Moment hierarchy for a Kitaev–Heisenberg-type model on the hyperoctagon lattice, K = (−1, −1, −1, −1), J = 0.2

Spins 1/2 with Pauli matrices σ = (X, Y, Z) sit on the infinite hyperoctagon lattice (the cubic three-coordinated net (10,3)-a). Its 3D cell has twelve sites (A1 to A8, B1 to B4), and B3(−1,1,0) is B3 shifted by (−1,1,0) cells. Each cell's 18 bonds form four symmetry classes:
class 1, K₁ = −1: x-bonds A1–B1, A2–B2, A4–B4, A8–B3(−1,1,0); z-bonds A3–B1, A5–B3, A6–B2, A7–B4 (making three-site paths)
class 2, K₂ = −1: y-bonds A1–A2, A3–A7(0,−1,1), A4–A8, A5–A6(0,−1,1) (making dimers)
class 3, K₃ = −1: x-bonds A3–A5(0,1,0), A6–A7(1,−1,0); z-bonds A1–A8(0,−1,0), A2–A4 (making dimers)
class 4, K₄ = −1: y-bonds B1–B3, B2–B4(1,0,0) (making dimers)
H = Σ K σᵞᵢσᵞⱼ + J Σ σᵢ·σⱼ counts each bond once, with J = 0.2. Here γ is the bond's own axis. Bound the ground-state energy per site, e.

Bounds and proved ranges are rounded outwards (lower ends down, upper ends up). Gaps and percentages come from the printed numbers.

Let k₁, k₂, k₃, k₄ be the means of ⟨σᵞσᵞ⟩ over each class and c₁, c₂, c₃, c₄ those of ⟨σ·σ⟩ over each class. Then e = −(2/3)k₁ − (1/3)k₂ − (1/3)k₃ − (1/6)k₄ + (2/15)c₁ + (1/15)c₂ + (1/15)c₃ + (1/30)c₄. A symmetry that permutes the bonds' axes permutes X, Y and Z with them, by a rotation that includes time reversal if the permutation is odd. One bond is diagonal in Bell states, with levels 0.4, 1.2, −0.8, −0.8. Term by term, e ≥ −(3/2) × 0.8 = −1.2000.

Any state bounds e from above. These repeat a unit along the given cell vectors, perhaps with commuting or disjoint gates on top, so that interval arithmetic can evaluate them on the infinite lattice.
optimized unit | repeated by | e ≤
24 unentangled spins | (1,0,0) (0,2,0) (0,1,−1) | −0.5683
24 spins with 36 commuting gates exp(−iθSᶻSᶻ), one a bond, in local axes | (1,0,0) (0,2,0) (0,1,−1) | −0.6665
one 13-site and one 11-site cluster | (1,0,0) (0,2,0) (0,1,−1) | −0.6401
one 13-site and one 11-site cluster joined by four 4-site, two 3-site and one 2-site gate | (1,0,0) (0,2,0) (0,1,−1) | −0.6725

The matrix ⟨P†Q⟩ over any list of operators is positive semidefinite in every state. A ground state averaged over symmetries keeps its energy, so entries can be equated under translations and 8 point operations, and many vanish or coincide by spin symmetries and time reversal. Optimizing over the remaining entries, or moments, is a semidefinite program, whose dual certificate is verified in interval arithmetic. Lists are centred on A1 and B1, with 1 included, and reach is the sum of an operator's sites' distances from the centre, in bonds. For example, with A1, B1, A2, A8(0,−1,0) as sites 0 to 3, the matrix's real part includes
P \ Q | X₀ | X₁ | X₂ | iZ₀Y₂ | iZ₀Y₃
X₀ | 1 | k₁ | ⟨X₀X₂⟩ | k₂ | ⟨Y₀Y₃⟩
X₁ | k₁ | 1 | ⟨X₁X₂⟩ | 0 | 0
X₂ | ⟨X₀X₂⟩ | ⟨X₁X₂⟩ | 1 | −⟨Z₀Z₂⟩ | 0
iZ₀Y₂ | k₂ | 0 | −⟨Z₀Z₂⟩ | 1 | ⟨Y₂Y₃⟩
iZ₀Y₃ | ⟨Y₀Y₃⟩ | 0 | 0 | ⟨Y₂Y₃⟩ | 1

rung | operators added (how many at each centre) | moments | e ≥ | relative gap to −0.6725 | seconds
1 | X, Y, Z to reach 1 (12+12); H's own bond strings to reach 1 (9+9) | 25 | −0.7986 | 19% | <0.1
2 | X, Y, Z to reach 2 (30+30); H's own bond strings to reach 3 (27+27) | 370 | −0.7986 | 19% | <0.1
3 | other Pauli strings on bonds to reach 1 (18+18) | 370 | −0.7528 | 12% | <0.1
4 | products of spins two steps apart to reach 2 (81+81) | 1120 | −0.7428 | 10% | 0.6
5 | three-spin products to reach 2 (81+81) | 1120 | −0.7363 | 9.5% | 0.6
6 | X, Y, Z to reach 3 (66+66); H's own bond strings to reach 5 (63+63); other Pauli strings on bonds to reach 3 (54+54); three-spin products to reach 3 (243+243) | 5689 | −0.7151 | 6.3% | 31
Three-spin products live on connected triples.

Starting from rung 5's −0.7363, each group of operators is either dropped or extended by one shell, and the extensions' gains were used to choose rung 6:
operators | e ≥ if dropped | next reach (how many) | moments | e ≥ if extended
X, Y, Z | −0.7363 | 3 (66+66) | 2132 | −0.7326
H's own bond strings | −0.7407 | 5 (63+63) | 2839 | −0.7252
other Pauli strings on bonds | −0.7363 | 3 (54+54) | 1878 | −0.7330
products of spins two steps apart | −0.7422 | not run | – | –
three-spin products | −0.7428 | 3 (243+243) | 1878 | −0.7175
Dropping three-spin products costs most, 0.0065 or 10% of that rung's gap. Of the extensions that were run, that of three-spin products gains most, 0.0188 or 29% of that rung's gap. Adding other Pauli strings on bonds gained 0.0458 at first, but none of that is lost by dropping them now.

Rung 6 raises the −1.2000 found by hand to −0.7151, with a separate certificate that isn't printed. So −0.7151 ≤ e ≤ −0.6725, which is 0.1042 to 0.1468 below the unentangled state's −0.5683. Diagonalizing 12 sites with periods (1,0,0) (0,1,0) (0,0,1) gives an uncertified −0.6968. Minimizing and maximizing a mean under rung 5 and e ≤ −0.6725 bounds it too.
symmetry-averaged mean | rung 6, uncertified | best trial state | proved range
k₁ | 0.511 | 0.535 | 0.103 to 0.708
k₂ | 0.513 | 0.326 | −0.089 to 0.965
k₃ | 0.514 | 0.581 | not run
k₄ | 0.516 | 0.307 | not run
c₁ | 0.177 | 0.219 | not run
c₂ | 0.184 | −0.043 | not run
c₃ | 0.179 | 0.314 | not run
c₄ | 0.186 | −0.287 | ≥ −1.577

At other values of J, rung 5 and a state with commuting gates, its repeating unit and angles chosen afresh for each row, give these bounds, beside some of the rung's uncertified means:
J | e ≥ | e ≤ | relative gap | c₁ | c₂ | c₃ | c₄
−0.4 | −1.3115 | −1.2325 | 6.4% | 0.85 | 0.85 | 0.85 | 0.85
−0.2 | −1.0678 | −0.9661 | 11% | 0.76 | 0.76 | 0.76 | 0.76
0 | −0.8661 | −0.7204 | 20% | 0.58 | 0.58 | 0.58 | 0.58
0.4 | −0.7166 | −0.6630 | 8.1% | −0.12 | −0.12 | −0.12 | −0.12
0.6 | −0.8241 | −0.7506 | 9.8% | −0.70 | −0.70 | −0.70 | −0.70
1 | −1.6347 | −1.3305 | 23% | −1.57 | −1.57 | −1.57 | −1.57